Delsarte–Yudin and Cohn–Woo three-point bounds for 40 particles on the sphere S³ with the exponential repulsion exp(−2.5r)

N = 40 classical particles lie on the unit sphere in ℝ⁴, and r is the chord between two. The energy E sums exp(−2.5r) over all 780 pairs, and E₀ is its minimum.

Bounds are rounded outwards (lower ones down, upper ones up). The percentages that pairs and triples leave or close come from the printed bounds.

Write exp(−2.5r) as f(t), with t = x·y = 1 − r²/2. The zonal polynomials of S³ are P₁ = t, P₂ = (4t² − 1)/3, P₃ = 2t³ − t, P₄ = (16t⁴ − 12t² + 1)/5, P₅ = (16t⁵ − 16t³ + 3t)/3, P₆ = (64t⁶ − 80t⁴ + 24t² − 1)/7, P₇ = 16t⁷ − 24t⁵ + 10t³ − t, … By the addition theorem, each structure factor S_k = 1 + (1/20) Σ_pairs P_k(t) is a sum of squares. For h = Σ c_k P_k,
E = 800 c₀ − 20 h(1) + Σ_pairs (f − h) + 20 Σ_(k≥1) c_k S_k,
so E₀ ≥ 800 c₀ − 20 h(1) if h ≤ f and c₁, c₂, … ≥ 0.

Where should h touch f? The uniform moments are ⟨t^j⟩ = 0, 1/4, 0, 1/8, 0, 5/64, 0, … If S₁ to S_m vanished, a particle's 39 partners would have Σ t^j = 40⟨t^j⟩ − 1 = −1, 9, −1, 4, −1, 17/8, −1, … up to j = m. Rule m, the Gauss or Radau quadrature for these sums, puts w partners at each root t of a polynomial. As f's derivatives are nonnegative, its Hermite interpolant there is an h ≤ f. Each has c_k ≥ 0, and proves E₀ ≥ 20 Σ w f. The last column is the rule's own 1 + Σ w P_(m+1)(t), which no real configuration can make negative. All entries are calculated from the unrounded t and w.
m | polynomial | t (w) | f(t) | lower bound | S_(m+1)
1 | 39t + 1 | −1/39 (39) | 0.02786 | 21.7 | −12
2 | (t + 1)(19t − 4) | −1 (7.61), 4/19 (31.39) | 0.006738, 0.04322 | 28.16 | −13
3 | 35t² + 3t − 8 | −0.523 (18.8), 0.437 (20.2) | 0.01274, 0.07048 | 33.26 | −5.9
4 | (t + 1)(24t² − 5t − 4) | −1 (2.6), −0.317 (20.8), 0.525 (15.6) | 0.006738, 0.01729, 0.08756 | 34.86 | −5.6
5 | 26t³ + 6t² − 11t − 1 | −0.735 (8.69), −0.088 (18.47), 0.593 (11.84) | 0.009494, 0.02501, 0.1047 | 35.691 | −2.2
6 | (t + 1)(8t³ − 3t) | −1 (1), −0.612 (10.67), 0 (16.67), 0.612 (10.67) | 0.006738, 0.01123, 0.02914, 0.1107 | 35.853 | 0
The rule for m = 7 is the same. Rule 6 has S₈ = 6.7, S₉ = 0, S₁₀ = −0.91, S₁₁ = 0, S₁₂ = 1.9. Imposing S_k ≥ 0 up to k = 22 gives 35.8688.

For an explicit h of degree 6, round the nodes to −1, −0.6, −0.6, 0, 0, 0.6, 0.6 (doubled where h is tangent). Calculated unrounded and shown to 6 decimals, f's divided differences are
order 0: 0.006738, 0.011423, 0.011423, 0.029143, 0.029143, 0.106878, 0.106878
order 1: 0.011712, 0.015964, 0.029534, 0.051518, 0.129558, 0.298733
order 2: 0.010629, 0.022616, 0.036641, 0.130066, 0.281958
order 3: 0.011987, 0.023374, 0.077854, 0.253154
order 4: 0.011387, 0.0454, 0.146083
order 5: 0.021258, 0.083903
order 6: 0.039153
h = 0.006738 + 0.011712(t + 1) + 0.010629(t + 1)(t + 0.6) + 0.011987(t + 1)(t + 0.6)² + 0.011387(t + 1)(t + 0.6)²t + 0.021258(t + 1)(t + 0.6)²t² + 0.039153(t + 1)(t + 0.6)²t²(t − 0.6)
= 0.029143 + 0.051518t + 0.053961t² + 0.047649t³ + 0.067552t⁴ + 0.083903t⁵ + 0.039153t⁶
= 0.054136 + 0.101563 P₁ + 0.094986 P₂ + 0.065776 P₃ + 0.036404 P₄ + 0.015732 P₅ + 0.004282 P₆.
Here f − h = (t + 1)(t + 0.6)²t²(t − 0.6)² f⁽⁷⁾(ξ)/5040 ≥ 0, h(1) = 0.37288 and E₀ ≥ 35.85.

Could real particles follow rule 6? Call its shells A, B, C, D. The polynomials ℓ_a = Σ ℓ_ak P_k that are 1 on shell a and 0 on the others are −0.2 P₁ − 0.8 P₃, 0.3333 − 0.3865 P₁ + P₂ + 1.7199 P₃, 0.3333 − 0.3333 P₁ − 2 P₂ − 1.3333 P₃, 0.3333 + 0.9199 P₁ + P₂ + 0.4135 P₃. Sums of their products would be uniform averages, so a pair in shell c, at t, would carry 40 Σ ℓ_ak ℓ_bk P_k(t)/n_k − ℓ_a(1)δ_bc − ℓ_b(1)δ_ac triangles with the other sides a and b, where n_k = 1, 4, 9, 16 counts harmonics. The table uses the unrounded t and ℓ, and takes each triangle on one of its sides.
ab on c | Gram determinant | count
AA on A | −4 | 0
AB on A | −2.6 | 0
AC on A | −1 | 0
AD on A | −0.15 | 0
BB on A | −1.5 | 0
BC on A | −0.375 | 0
BD on A | 0 | 10.667
CC on A | 0 | 16.667
CD on A | −0.375 | 0
DD on A | −1.5 | 0
BB on B | −0.584 | 0.069
BC on B | 0.25 | 4.63
BD on B | 0.334 | 4.968
CC on B | 0.625 | 7.407
CD on B | 0.25 | 4.63
DD on B | −0.584 | 0.069
CC on C | 1 | 5.185
CD on C | 0.625 | 4.741
DD on C | 0.25 | 2.963
DD on D | 0.334 | 4.968
The count is positive, although a negative determinant forbids the triangle, for BB on B and DD on B.

For three distinct particles x, y, z let u = x·y, v = x·z, p = y·z − uv and q = (1 − u²)(1 − v²). The zonal polynomials of the azimuths about x become Q₀ = 1, Q₁ = p, Q₂ = (3p² − q)/2, Q₃ = (5p³ − 3pq)/2, Q₄ = (35p⁴ − 30p²q + 3q²)/8, Q₅ = (63p⁵ − 70p³q + 15pq²)/8, … Averaged over triples, M_k[i, j] = 38⟨u^i v^j Q_k⟩ + ⟨u^(i+j) (1 − u²)^k⟩ is positive semidefinite, by the same addition theorem, and the Gram determinant requires q ≥ p². A semidefinite program adds this up to total degree D, and interval arithmetic verifies its bound.
D | moments | nearest shells t (w) with w > 0.06, uncertified | lower bound | seconds
12 | 101 | −1 (1), −0.63 (9.8), −0.15 (6.3), 0.06 (11.4), 0.62 (10.4) | no gain | 2.0
14 | 146 | …, −0.24 (2.4), −0.03 (10.1), 0.12 (5.4), 0.61 (8.2), 0.63 (2.1) | 35.8739 | 3.4
16 | 203 | …, −0.56 (5.1), −0.14 (7.8), 0.09 (9.9), 0.4 (0.2), 0.62 (10.1) | 35.8877 | 23

The best of 1000 numerical descents has, numerically, 27 kinds of site, with t from −1 to 0.694. Its verified energy gives 35.8877 ≤ E₀ ≤ 35.9579. Random positions average 45.198, so the correlation energy (the amount that the upper bound saves) is 9.240. Pairs alone leave 0.96% of the correlation energy. Triples close 0% of that at D = 12, 5.7% at D = 14 and 21.2% at D = 16, leaving 0.76%.

At D = 16 the gain over pairs (uncertified) falls to 61% without M₁, 81% without M₂, 65% without M₃, 81% without M₄ and 94% without M₅. It stays above 95% without any one of q ≥ p² and M₀. These tests don't cover the other constraints. S₁ to S₁₀ are 0, 0, 0, 0, 0, 0.045, 0.66, 5.0, 0.59, 0.062 in the relaxed optimum (where 0 means under 10⁻⁴) and 6.5×10⁻¹⁰, 0.00047, 0.0011, 0.0031, 0.014, 0.11, 1.4, 3.6, 0.81, 0.48 in the trial. On the trial, the certificate's slack comes from penalized triangles (64%), M₄ (10%), M₃ (6%) and smaller terms (20%). No pair's slack can exceed the gap, so interval bounds on it show that a ground state has every r ≥ 0.22.